Ground-state phase diagram of the 4-state Potts model on the stuffed honeycomb lattice

The infinite stuffed honeycomb lattice consists of the integer points (x, y), of type A where x − y is divisible by 3 and B elsewhere, with metric R² = x² + xy + y². Each site has one of 4 colours s, and H = Σ J δ(sᵢ, sⱼ), counting each pair once, with couplings labelled by symmetry class.

class | R² | example | pairs per site
1 | 1 | (0,0) to (1,0), A–B | 2
1′ | 1 | (1,0) to (0,1), B–B | 1
3 | 4 | (0,0) to (2,0), A–B | 2

Bound the ground-state energy per site, E₀, for all real J₁, J₁′ and J₃.

With spatial averages P = ⟨δ(sᵢ, sⱼ)⟩, the energy per site is E = 2J₁P₁ + J₁′P₁′ + 2J₃P₃. An inequality that holds in every state of a small cluster can be averaged over all the cluster's symmetry images. That makes it a linear constraint on these moments in any configuration, periodic or not. Below, a, b, c, … are the values on a cluster's sites, in order, and brackets give the classes of their pairs.

On the equilateral triangle a (0,0), b (1,0), c (0,1) [ab, ac in class 1; bc in 1′], weights −1, 1, 1 give ⟨Σ N²⟩ = 3 − 4P₁ + 2P₁′ ≥ 1, or L₁ = 1 − 2P₁ + P₁′ ≥ 0. Here N is the total weight of the sites of one colour, and 4 integers with a given sum have the least Σ N² when as equal as possible.
On the straight row a (0,0), b (1,0), c (2,0) [ab in 1; bc in 1′; ac in 3], weights 1, −1, 1 give ⟨Σ N²⟩ = 3 − 2P₁ − 2P₁′ + 2P₃ ≥ 1, or L₂ = 1 − P₁ − P₁′ + P₃ ≥ 0.
On the sites of L₂, weights −1, 1, 1 give ⟨Σ N²⟩ = 3 − 2P₁ + 2P₁′ − 2P₃ ≥ 1, or L₃ = 1 − P₁ + P₁′ − P₃ ≥ 0.
On the sites of L₂, weights 1, 1, −1 give ⟨Σ N²⟩ = 3 + 2P₁ − 2P₁′ − 2P₃ ≥ 1, or L₄ = 1 + P₁ − P₁′ − P₃ ≥ 0.
On a (1,−1), b (0,0), c (1,0), d (2,0), e (−1,1), f (0,1), g (1,1), k (0,2), with [ab] for δ(a, b), add these lines, whose means follow the arrows:
  −3([ab] + [be] + [dg] + [gk]) − 4([bc] + [bf] + [cg] + [fg]) → −28P₁
  8[cf] + 3([ac] + [cd] + [ef] + [fk]) → 20P₁′
  2([ag] + [bd] + [bk] + [eg]) → 8P₃
  [af] + [ce] + [ck] + [df] − 2([ad] + [ek]) → 0, in a further class 2, with R² = 3
Over 4⁸ states the least sum is −12, so L₅ = 3 − 7P₁ + 5P₁′ + 2P₃ ≥ 0.

These, with the obvious P₁ ≥ 0, P₁′ ≥ 0 and P₃ ≥ 0, enclose a polytope with 8 vertices. As E is linear, its least value at a vertex bounds E₀ from below.

vertex | k with Lₖ = 0 | P₁ | P₁′ | P₃ | E
I | 1, 2, 3, 4 | 1 | 1 | 1 | 2J₁ + J₁′ + 2J₃
II | 1, 3 | 1/2 | 0 | 1/2 | J₁ + J₃
III | 2, 4 | 0 | 1 | 0 | J₁′
IV | – | 0 | 0 | 0 | 0
V | 1, 2, 5 | 2/3 | 1/3 | 0 | (4J₁ + J₁′)/3
VI | 3, 4 | 0 | 0 | 1 | 2J₃
VII | 1, 5 | 1/2 | 0 | 1/4 | (2J₁ + J₃)/2
VIII | 5 | 3/7 | 0 | 0 | 6J₁/7

Periodic structures realize these:
I: colour 1 everywhere.
II: colour 1 where x − y ≡ 1 mod 3; otherwise colour 2 (3-site cell).
III: colour 1 on type A and colour 2 on type B.
IV: colour 1 where x − y ≡ 1 mod 3; colour 2 for 2; otherwise colour 3 (3-site cell).
V: colour 1 where x − y ≡ 0, 1, 5 mod 6; otherwise colour 2 (6-site cell).
VI: colour 1 at (0,0), (2,0), (0,2); colour 2 at (0,1), (2,1), (0,3); colour 3 at (1,1), (3,1), (1,3); otherwise colour 4, with periods (2,2), (−2,4) (12-site 2×2 cell).

No structure was found for VII or VIII, so the bounds do not meet everywhere. At J₁ = −1, J₁′ = 2, J₃ = 1, for example, VIII and V give −6/7 ≤ E₀ ≤ −2/3, a gap of 7.1% of the range of the realized vertices' energies, −2/3 to 2. A structure found away from the vertices narrows this gap. A realized vertex is a ground state wherever no adjacent vertex (in brackets) is lower:
I: J₁ + J₁′ + J₃ ≤ 0 (II), J₁ + J₃ ≤ 0 (III), J₁ + J₁′ + 3J₃ ≤ 0 (V), 2J₁ + J₁′ ≤ 0 (VI).
II: J₁ + J₁′ + J₃ ≥ 0 (I), J₃ ≥ J₁ (VI), J₃ ≤ 0 (VII).
III: J₁ + J₃ ≥ 0 (I), J₁′ ≤ 0 (IV), 2J₁ ≥ J₁′ (V), 2J₃ ≥ J₁′ (VI).
IV: J₁′ ≥ 0 (III), J₃ ≥ 0 (VI), J₁ ≥ 0 (VIII).
V: J₁ + J₁′ + 3J₃ ≥ 0 (I), J₁′ ≥ 2J₁ (III), 3J₃ ≥ 2J₁ + 2J₁′ (VII), 10J₁ + 7J₁′ ≤ 0 (VIII).
VI: 2J₁ + J₁′ ≥ 0 (I), J₁ ≥ J₃ (II), J₁′ ≥ 2J₃ (III), J₃ ≤ 0 (IV).

The last table starts from the box in which each moment has its own range, and admits the Lₖ by cluster size. It counts the region's vertices and those that a structure realizes. The searches whose results were kept took 0.06 s, with candidate clusters and inequalities already listed.

inequalities | vertices | realized | relative volume
none | 8 | 4 | 2.33
up to 3 sites | 7 | 6 | 1.002
up to 8 sites | 8 | 6 | 1.000